When does a star of 3 + 2 + 30 relativistic bosons with masses 1, 2 and 6 collapse?

In the 3D continuum, H = Σ √(pᵢ² + mᵢ²) − GΣ mᵢmⱼ/rᵢⱼ, with ħ = c = 1. The bosons are 3 of mass 1 (A), 2 of mass 2 (B) and 30 of mass 6 (C). Bound G*, the coupling beyond which H has no lower bound.

Final and intermediate bounds are rounded outwards (lower ones down, upper ones up), with each t rounded up. Gaps come from the printed bounds.

1. Sharing out the pairs. By Kato's inequality, √(p² + m²) ≥ |p| ≥ 2/(πr) about any point. Split each pair's attraction between its two ends, and call a particle's total its load. Then H ≥ 0 if G times every load is at most 2/π. In units of G, the strengths total 3 for AA, 4 for BB, 15660 for CC, 12 for AB, 540 for AC and 720 for BC.
Split evenly, each A carries (3 + 0.5·12 + 0.5·540)/3 = 93, B carries (4 + 0.5·12 + 0.5·720)/2 = 185 and C carries (15660 + 0.5·540 + 0.5·720)/30 = 543. So G* ≥ 2/(π·543) ≥ 0.001172.
If A takes none of AB, A takes all of AC and B takes all of BC, each A carries (3 + 540)/3 = 181, B carries (4 + 12 + 720)/2 = 368 and C carries (15660)/30 = 522. So G* ≥ 2/(π·522) ≥ 0.001219.

2. A collapsing state. √(p² + m²) ≤ |p| + m, and e^(−ar) has ⟨|p|⟩ = 8a/(3π). Clouds from e^(−ar) and e^(−br) have ⟨1/r₁₂⟩ = ab(a² + 3ab + b²)/(a + b)³, which is 5a/8 at a = b. Put A in a state so wide that only its rest mass counts, B in a state so wide that only its rest mass counts and C in e^(−λr). The kinetic energy is at most the rest mass plus 240λ/(3π). The attraction is Gλ times 15660·5·1/8 = 9787.5. If that wins, ⟨H⟩ → −∞ as λ grows, so G* ≤ 240/(3π·9787.5) ≤ 0.002602.

Result: 0.001219 ≤ G* ≤ 0.002602. Relative to the upper bound, 0.002602, the gaps are 55.0% (even split) and 53.2% (tuned split).

Below collapse, use √(p² + m²) ≥ t|p| + m√(1 − t²) with t ≥ πG·load/2, so that t|p| cancels each load. From above, ⟨√(p² + m²)⟩ ≤ √(⟨p²⟩ + m²). At G = 0.0009, t = 0.256, 0.521, 0.738 puts the lowest energy above 3·√(1 − 0.256²) + 4·√(1 − 0.521²) + 180·√(1 − 0.738²) ≥ 127.77. Step 2's state at λ = 1.8 puts it below 3 + 2·2 + 30·√(1.8² + 6²) − 0.0009·1.8·9787.5 ≤ 179.07, against the rest mass 187.

Second case. The bosons are 3 of mass 2 (A), 2 of mass 3 (B) and 30 of mass 4 (C).

1. Sharing out the pairs. In units of G, the strengths total 12 for AA, 9 for BB, 6960 for CC, 36 for AB, 720 for AC and 720 for BC.
Split evenly, each A carries (12 + 0.5·36 + 0.5·720)/3 = 130, B carries (9 + 0.5·36 + 0.5·720)/2 = 193.5 and C carries (6960 + 0.5·720 + 0.5·720)/30 = 256. So G* ≥ 2/(π·256) ≥ 0.002486.
If A takes all of AB, A takes 0.94 of AC and B takes 0.66 of BC, each A carries (12 + 36 + 0.94·720)/3 = 241.6, B carries (9 + 0.66·720)/2 = 242.1 and C carries (6960 + 0.06·720 + 0.34·720)/30 = 241.6. So G* ≥ 2/(π·242.1) ≥ 0.002629.

2. A collapsing state. Put A in e^(−2λr), B in e^(−3λr) and C in e^(−4λr). The kinetic energy is at most the rest mass plus 1056λ/(3π). The attraction is Gλ times 12·5·2/8 + 9·5·3/8 + 6960·5·4/8 + 36·2·3·(2² + 3·2·3 + 3²)/5³ + 720·2·4·(2² + 3·2·4 + 4²)/6³ + 720·3·4·(3² + 3·3·4 + 4²)/7³ ≥ 20195. If that wins, ⟨H⟩ → −∞ as λ grows, so G* ≤ 1056/(3π·20195) ≤ 0.005549.

Result: 0.002629 ≤ G* ≤ 0.005549. Relative to the upper bound, 0.005549, the gaps are 55.2% (even split) and 52.6% (tuned split).

At G = 0.001, t = 0.380, 0.381, 0.380 puts the lowest energy above 6·√(1 − 0.380²) + 6·√(1 − 0.381²) + 120·√(1 − 0.380²) ≥ 122.09. Step 2's state at λ = 0.15 puts it below 3·√(0.3² + 2²) + 2·√(0.45² + 3²) + 30·√(0.6² + 4²) − 0.001·0.15·20195 ≤ 130.45, against the rest mass 132.

Third case. The bosons are 3 of mass 2 (A), 2 of mass 3 (B) and 30 of mass 10 (C).

1. Sharing out the pairs. In units of G, the strengths total 12 for AA, 9 for BB, 43500 for CC, 36 for AB, 1800 for AC and 1800 for BC.
Split evenly, each A carries (12 + 0.5·36 + 0.5·1800)/3 = 310, B carries (9 + 0.5·36 + 0.5·1800)/2 = 463.5 and C carries (43500 + 0.5·1800 + 0.5·1800)/30 = 1510. So G* ≥ 2/(π·1510) ≥ 0.0004216.
If A takes none of AB, A takes all of AC and B takes all of BC, each A carries (12 + 1800)/3 = 604, B carries (9 + 36 + 1800)/2 = 922.5 and C carries (43500)/30 = 1450. So G* ≥ 2/(π·1450) ≥ 0.0004390.

2. A collapsing state. Put A in a state so wide that only its rest mass counts, B in a state so wide that only its rest mass counts and C in e^(−λr). The kinetic energy is at most the rest mass plus 240λ/(3π). The attraction is Gλ times 43500·5·1/8 ≥ 27187. If that wins, ⟨H⟩ → −∞ as λ grows, so G* ≤ 240/(3π·27187) ≤ 0.0009367.

Result: 0.0004390 ≤ G* ≤ 0.0009367. Relative to the upper bound, 0.0009367, the gaps are 55.0% (even split) and 53.1% (tuned split).

At G = 0.0003, t = 0.285, 0.435, 0.684 puts the lowest energy above 6·√(1 − 0.285²) + 6·√(1 − 0.435²) + 300·√(1 − 0.684²) ≥ 229.9. Step 2's state at λ = 2.8 puts it below 3·2 + 2·3 + 30·√(2.8² + 10²) − 0.0003·2.8·27187 ≤ 300.8, against the rest mass 312.